Stability against breakup of charges (+3, −1, −2, −2, +2) of masses (∞, 5, 1.5, 1.5, 1)

Five point charges move in continuous three-dimensional space, with H = Σ pᵢ²/2mᵢ + Σᵢ<ⱼ qᵢqⱼ/rᵢⱼ and ħ = 1. Particles 1 to 5 have charges +3, −1, −2, −2, +2 and masses ∞, 5, 1.5, 1.5, 1. E is the bottom of the spectrum, with identical particles symmetric in space. Labels such as 12 name groups of particles. Is there a bound state, and by how much?

All bounds are rounded outwards (lower ones down, upper ones up), with T and the required −V rounded up. Percentages come from the printed numbers and, except the first trial function's, are rounded down.

By the HVZ theorem the continuum starts at the lowest breakup into two fragments. A trial energy proves binding only against lower bounds on those. A fragment with no attraction counts as 0, and a pair with attraction −g/r and ν = 1/mᵢ + 1/mⱼ has −g²/(2ν). Triples are bounded below by a verified local energy (Barta) or by their pairs, and quadruples by a splitting into triples. Upper bounds come from Gaussians or from their own breakups. Rounded outwards:
12: g = 3, ν = 0.2, energy −22.5
13, 14: g = 6, ν = 2/3, energy −27
25: g = 2, ν = 1.2, energy [−1.667, −1.666]
35, 45: g = 4, ν = 5/3, energy −4.8
123, 124: [−37.212, −37.130], at least 37% below its pair 13
125: [−22.531, −22.500], not shown to be below its pair 12
134: [−35.252, −35.166], at least 30% below its pair 13
135, 145: [−27.041, −27.000], not shown to be below its pair 13
235, 245: [−4.808, −4.800], not shown to be below its pair 35
345: [−5.080, −5.054], at least 5.2% below its pair 35
1234: [−39.645, −38.094]
1235, 1245: [−37.496, −37.130]
1345: [−38.332, −36.899]
2345: [−5.869, −5.054]

The breakups, up to symmetry, are:
fragments | their charges | energy
123 + 45 | 0, 0 | [−42.012, −41.930]
1234 + 5 | −2, +2 | [−39.645, −38.094]
1235 + 4 | +2, −2 | [−37.496, −37.130]
1345 + 2 | +1, −1 | [−38.332, −36.899]
134 + 25 | −1, +1 | [−36.919, −36.832]
235 + 14 | −1, +1 | [−31.808, −31.800]
345 + 12 | −2, +2 | [−27.580, −27.554]
135 + 24 | +3, −3 | [−27.041, −27.000]
125 + 34 | +4, −4 | [−22.531, −22.500]
2345 + 1 | −3, +3 | [−5.869, −5.054]
234 + 15 | −5, +5 | 0
The lowest is 123 + 45.

A first trial function is exp(−Σ aᵢⱼrᵢⱼ²), with a₁₂ = 59, a₁₃ = a₁₄ = 5.5, a₂₅ = 0.48, a₃₅ = a₄₅ = 0.51 and the rest zero. Its kinetic energy is (3/2)Σaν ≈ (3/2)(59 × 0.2 + 2 × 5.5 × 2/3 + 0.48 × 1.2 + 2 × 0.51 × 5/3) ≈ 32.1. Each ⟨1/r⟩ is √(8/(πΩ)), where Ω is the pair's resistance in a network of conductances aᵢⱼ: Ω₁₂ = 0.01686, Ω₁₃ = Ω₁₄ = 0.1715, Ω₁₅ = 0.7094, Ω₂₃ = Ω₂₄ = 0.1874, Ω₂₅ = 0.7148, Ω₃₄ = 0.3328, Ω₃₅ = Ω₄₅ = 0.7605. The potential energy is −3 × 12.29 − 12 × 3.853 + 6 × 1.895 + 4 × 3.686 − 2 × 1.887 + 4 × 2.766 − 8 × 1.830 ≈ −64.3. The total, about −32.2, is 23% short of −42.012.

Sums of such Gaussians, symmetrized and with every aᵢⱼ locally optimized as a random search adds terms, under a growing cap on their widths, give in ball arithmetic the upper bounds U. Margins are relative, and rounded down.
Gaussians | U | margin below −42.012 | below −41.930 (no proof) | seconds
1 | −35.1 | −16.5% | −16.3% | 0.02
4 | −40.7 | −3.13% | −2.94% | 0.09
12 | −42.4 | 0.923% | 1.12% | 0.5
35 | −43.041 | 2.44% | 2.64% | 1.4
100 | −43.189 | 2.80% | 3.00% | 4.4
300 | −43.215 | 2.86% | 3.06% | 27

U first passes −42.012 with 12 Gaussians. The system is bound, by at least 1.20. A separate splitting of H into triples gives E ≥ −50.74, so the binding energy is at most 8.81.

In the last trial state (⟨1/r⟩ is rounded so as to raise the energy, and ⟨r⟩ is uncertified):
pairs | qᵢqⱼ | ⟨1/r⟩ | ⟨r⟩ | ⟨r⟩ of the pair alone
12 | −3 | 13.091 | 0.121 | 0.100
13, 14 | −6 | 5.4063 | 0.330 | 0.167
15 | +6 | 1.9682 | 0.662 | –
23, 24 | +2 | 4.1461 | 0.367 | –
25 | −2 | 1.9635 | 0.673 | 0.900
34 | +4 | 2.6335 | 0.519 | –
35, 45 | −4 | 2.1599 | 0.657 | 0.625
Its potential energy is thus V ≤ −86.427, and its kinetic energy is found to be T ≤ 87.220/m₂ + 16.945/m₃ + 16.945/m₄ + 3.1787/m₅. For other masses the same state, best dilated, gives E ≤ −V²/(4T). That proves binding if it's below each breakup whose fragments don't have opposite charges, since a 1/r tail binds any that do. For a fragment of three or more, lighter particles keep the lower bound, and ones f times as heavy at worst multiply it by f. For example:
change | T | E ≤ | those breakups ≥ | verdict
m₂ × 0.8 | 47.578 | −39.24 | −42.02 (123 + 45) | undecided
m₂ × 1.25 | 39.728 | −47.00 | −51.32 (123 + 45) | undecided
m₃ × 0.8 | 46.041 | −40.55 | −42.02 (123 + 45) | undecided
m₃ × 1.25 | 40.957 | −45.59 | −51.32 (123 + 45) | undecided
m₅ × 0.8 | 44.011 | −42.43 | −41.39 (123 + 45) | bound
m₅ × 1.25 | 42.581 | −43.85 | −42.67 (123 + 45) | bound
m₃ and m₄ × 0.8 | 48.865 | −38.21 | −41.58 (123 + 45) | undecided
m₃ and m₄ × 1.25 | 38.698 | −48.25 | −51.74 (123 + 45) | undecided
At the original masses it's enough that −V ≥ 85.221 > √(4 × 43.217 × 42.012). The repulsions add up to at most 38.93 and can only raise thresholds, so they could all be 3.0% stronger.